Partition function of an Ising antiferromagnet on a 3×4 cylinder

Spins σ = ±1 on sites a to l have H = −ΣJσσ′ over 21 bonds.
J = −1: ab, ae, bc, bj, cd, cg, ck, dh, ei, fg, gh, hl, ij, jk, kl
J = −2: ai, bf, dl, ef, fj, gk
Bound ln Z at kT = 2.

Bounds are rounded outwards (lower ones down, upper ones up), and the gaps between them come from the printed numbers.

As a trial state, keep only the tree ai, bc, cd, dl, ef, fj, gh, gk, ij, jk, kl. Correlations multiply along it, with t₁ = tanh(1/2) = 0.4621 and t₂ = tanh(1) = 0.7616, so the other bonds' J⟨σσ⟩ are: ab via ijkldc, t₁⁵t₂²; ae via ijf, −t₁t₂³; bf via cdlkj, −2t₁⁴t₂²; bj via cdlk, t₁⁴t₂; cg via dlk, −t₁²t₂²; ck via dl, t₁²t₂; dh via lkg, −t₁²t₂²; ei via fj, t₁t₂²; fg via jk, t₁t₂²; hl via gk, t₁²t₂. Gibbs–Bogoliubov adds (2t₁²t₂ + 2t₁t₂² − 2t₁²t₂² − t₁t₂³ + t₁⁴t₂ − 2t₁⁴t₂² + t₁⁵t₂²)/T to 12 ln 2 + 5 ln cosh(1) + 6 ln cosh(1/2), so ln Z ≥ 11.409. Retuning the tree's correlations gives 11.474, with jk moving most, to −0.69.

If a random tree contains each bond with probability ρ, then H is the mean of tree models with couplings J/ρ, and convexity bounds ln Z from above. With the two trees
ab, ai, bf, bj, ck, dh, dl, ei, fg, gk, kl
ae, bc, cd, cg, ef, fj, gh, gk, hl, ij, jk
equally likely, ln Z ≤ 12 ln 2 + (17/2) ln cosh(1) + (5/2) ln cosh(2) ≤ 15.318. Weighting all spanning trees by Π|J| makes ρ = |J| times the effective resistance: it runs from about 0.35 on bj to about 0.71 on ef. The unrounded values give 15.227.

Any n sites can hold Σρ ≤ n − 1, and within that limit the best ρ evens out |J|/ρ. Taking the densest part each time, and then contracting it, gives the bonds among a, b, e, f, i, j, with Σ|J| = 13 for five tree bonds; then the rest, with Σ|J| = 14 for six tree bonds. So ln Z ≤ 12 ln 2 + 5 ln cosh(13/10) + 6 ln cosh(7/6) ≤ 15.107, whatever the signs.

Splitting Z by the relative signs of some spins merges them into one, which feels the sum of their fields. Each line bounds one branch's ln Z with its own best ρ, after any constant ΣJσσ′/T among the merged spins.
b = j: field −a − c − 4f − i − k; −1/2 + 11 ln 2 + ln cosh(2) + 3 ln cosh(4/3) + 6 ln cosh(7/6) ≤ 13.969
b = −j: field −a − c + i + k; 1/2 + 11 ln 2 + 10 ln cosh(11/10) ≤ 13.244
b = j = c: field −a − d − 4f − g − i − 2k; −1 + 10 ln 2 + ln cosh(2) + 2 ln cosh(3/2) + 3 ln cosh(4/3) + 3 ln cosh(7/6) ≤ 12.787661
b = j = −c: field −a + d − 4f + g − i; 10 ln 2 + ln cosh(2) + 3 ln cosh(4/3) + 5 ln cosh(11/10) ≤ 12.938242
b = −j = c: field −a − d − g + i; 10 ln 2 + 9 ln cosh(19/18) ≤ 11.221968
b = −j = −c: field −a + d + g + i + 2k; 1 + 10 ln 2 + 2 ln cosh(5/4) + 3 ln cosh(7/6) + 4 ln cosh(9/8) ≤ 13.029414
b = j = c = g: field −a − d − 5f − h − i − 4k; −3/2 + 9 ln 2 + ln cosh(5/2) + ln cosh(2) + 3 ln cosh(4/3) + 3 ln cosh(7/6) ≤ 11.6973
b = j = c = −g: field −a − d − 3f + h − i; −1/2 + 9 ln 2 + ln cosh(3/2) + 3 ln cosh(4/3) + 3 ln cosh(1) + ln cosh(1/2) ≤ 10.1374
b = j = −c = g: field −a + d − 5f − h − i − 2k; 1/2 + 9 ln 2 + ln cosh(5/2) + 3 ln cosh(4/3) + 4 ln cosh(9/8) ≤ 12.8023
b = j = −c = −g: field −a + d − 3f + h − i + 2k; −1/2 + 9 ln 2 + ln cosh(3/2) + 3 ln cosh(4/3) + 4 ln cosh(9/8) ≤ 10.8441
b = −j = c = g: field −a − d − f − h + i − 2k; −1/2 + 9 ln 2 + 8 ln cosh(9/8) ≤ 9.9948
b = −j = c = −g: field −a − d + f + h + i + 2k; 1/2 + 9 ln 2 + 8 ln cosh(9/8) ≤ 10.9948
b = −j = −c = g: field −a + d − f − h + i; 3/2 + 9 ln 2 + 4 ln cosh(9/8) + 3 ln cosh(1) + ln cosh(1/2) ≤ 11.2881
b = −j = −c = −g: field −a + d + f + h + i + 4k; 1/2 + 9 ln 2 + ln cosh(2) + 3 ln cosh(7/6) + 4 ln cosh(9/8) ≤ 11.8898
The table sums Z over these branches and those of further splits, giving each its own retuned tree for the lower bound. The spins are picked greedily for the upper bound, in an untimed search. Gaps are relative to ln Z − 12 ln 2, which by enumeration is 3.699.
spins merged | ln Z ≥ | ln Z ≤ | gap | time
bj | 11.642 | 14.364 | 74% | 0.1 s
bjc | 11.705 | 14.081 | 64% | 0.2 s
bjcg | 11.770 | 13.673 | 51% | 0.3 s
bjcgl | 11.858 | 13.288 | 39% | 0.6 s
bjcgld | 11.881 | 12.897 | 27% | 1 s
bjcglde | 11.911 | 12.624 | 19% | 0.5 s
bjcgldea | 12.017 | 12.018 | 0.027% | 0.2 s

Of four rings of 3 bonds, all are frustrated; of nine rings of 4 bonds, none is frustrated. Enumeration gives the levels −17 (×2), −15 (×30), −13 (×60), −11 (×104), … and ln Z = 12.017. Bethe's choice ρ = 1 gives 12.722, which the bounds already show to be too high. At other temperatures, without branching, ln Z is bounded as follows.
T | tree ≥ | exact | reweighted ≤
8 | 8.53 | 8.60 | 8.83
4 | 9.17 | 9.40 | 10.28
1 | 18.42 | 19.02 | 27.78
1/2 | 34.79 | 34.94 | 54.70